A stack of four layers of electrons and holes

Fermions with the Coulomb interaction fill parallel planes, each with density 1/(πr_s²) and a neutralizing background in that plane, with no tunnelling. In Hartree units, we bound the ground-state energy per particle, ε, for d = 0.5, 1.5 and 2.

Layer | Height z | Charge | r_s | Flavours | Principal masses
1 | 0 | −1 | 1 | 2 | 1
2 | d | −1 | 0.8 | 2 | 0.5, 1
3 | 2d | −1 | 0.8 | 1 | 2, 18
4 | 4d | 1 | 1.5 | 2 | 1, 9

Bounds on ε are rounded outwards (lower ones down, upper ones up). Gaps and the trial's gain come from the printed numbers.

A layer with ν flavours has kinetic energy at least t = 1/(ν m r_s²), and its Fermi sea has the exchange energy −8/(3π√ν r_s), with m the masses' geometric mean and exchange reduced by the ellipse. From above, each layer is independently a sea, a polarized sea or a crystal (a polarized determinant of Gaussians on a triangular lattice). Let x be its share of the particles.

Layer | Share x | t | Exchange | Best state | Kinetic | Potential
1 | 144/658 | 0.5000 | −0.600 | sea | 0.5000 | −0.6002
2 | 225/658 | 1.1049 | −0.745 | sea | 1.1049 | −0.7447
3 | 225/658 | 0.2604 | −0.986 | sea | 0.2604 | −0.9861
4 | 64/658 | 0.0741 | −0.372 | polarized | 0.1481 | −0.5259
So Σxt = 0.5835 and ε ≤ −0.183.

From below (Onsager, Lieb–Narnhofer), smear each charge of layer i, and its background, over a ball of radius Rᵢ, and let zᵢⱼ be the layers' distances. By Newton's theorem that can only lower repulsion, and leaves attraction alone if Rᵢ + Rⱼ ≤ zᵢⱼ. The smeared energy is positive, once the self-energies 3x/(5R) are added. A sheet's potential is −2πn|z|, so unsmearing the backgrounds costs xᵢ⟨|zᵢⱼ + h − h′| − zᵢⱼ⟩/r_s,j² for each ordered pair of layers, h and h′ being heights in their balls. Within a layer that's 18xR/(35r_s²). For hollow shells 3/5 and 18/35 become 1/2 and 2/3.

d = 0.5 | 1 | 2 | 3 | 4
R | 0.77 | 0.65 | 0.56 | 0.44
R/r_s | 0.77 | 0.81 | 0.70 | 0.29
self-energy | 0.1705 | 0.3156 | 0.3664 | 0.1326
own background | 0.0867 | 0.1786 | 0.1539 | 0.0098
Opposite charges about touch for 3–4 (0.56 + 0.44 ≤ 1). The overlap 1–2 (0.77 + 0.65 > 0.5) costs 0.0408, 2–3 (0.65 + 0.56 > 0.5) costs 0.0349 and 1–3 (0.77 + 0.56 > 1) costs 0.0005. So ε ≥ 0.5835 − 0.9851 − 0.4290 − 0.0762, which certifies −0.907.

d = 1.5 | 1 | 2 | 3 | 4
R | 1.06 | 0.86 | 0.86 | 1.62
R/r_s | 1.1 | 1.1 | 1.1 | 1.1
self-energy | 0.1239 | 0.2386 | 0.2386 | 0.0360
own background | 0.1193 | 0.2363 | 0.2363 | 0.0360
The overlap 1–2 (1.06 + 0.86 > 1.5) costs 0.0003. The remaining overlap 2–3 costs less than 0.0001. So ε ≥ 0.5835 − 0.6371 − 0.6279 − 0.0004, which certifies −0.682.

d = 2 | 1 | 2 | 3 | 4
R | 1.08 | 0.86 | 0.86 | 1.62
R/r_s | 1.1 | 1.1 | 1.1 | 1.1
self-energy | 0.1216 | 0.2386 | 0.2386 | 0.0360
own background | 0.1216 | 0.2363 | 0.2363 | 0.0360
No two layers' balls overlap. So ε ≥ 0.5835 − 0.6348 − 0.6302, which certifies −0.682.

ε ≥ | d = 0.5 | d = 1.5 | d = 2
equal shells | −0.934 (R = 0.5) | −0.749 (R = 0.75) | −0.749 (R = 0.75)
unequal shells | −0.924 | −0.732 | −0.732
unequal balls | −0.907 | −0.682 | −0.682
best gap/0.767, the trial's gain over Σxt | 94% | 65% | 65%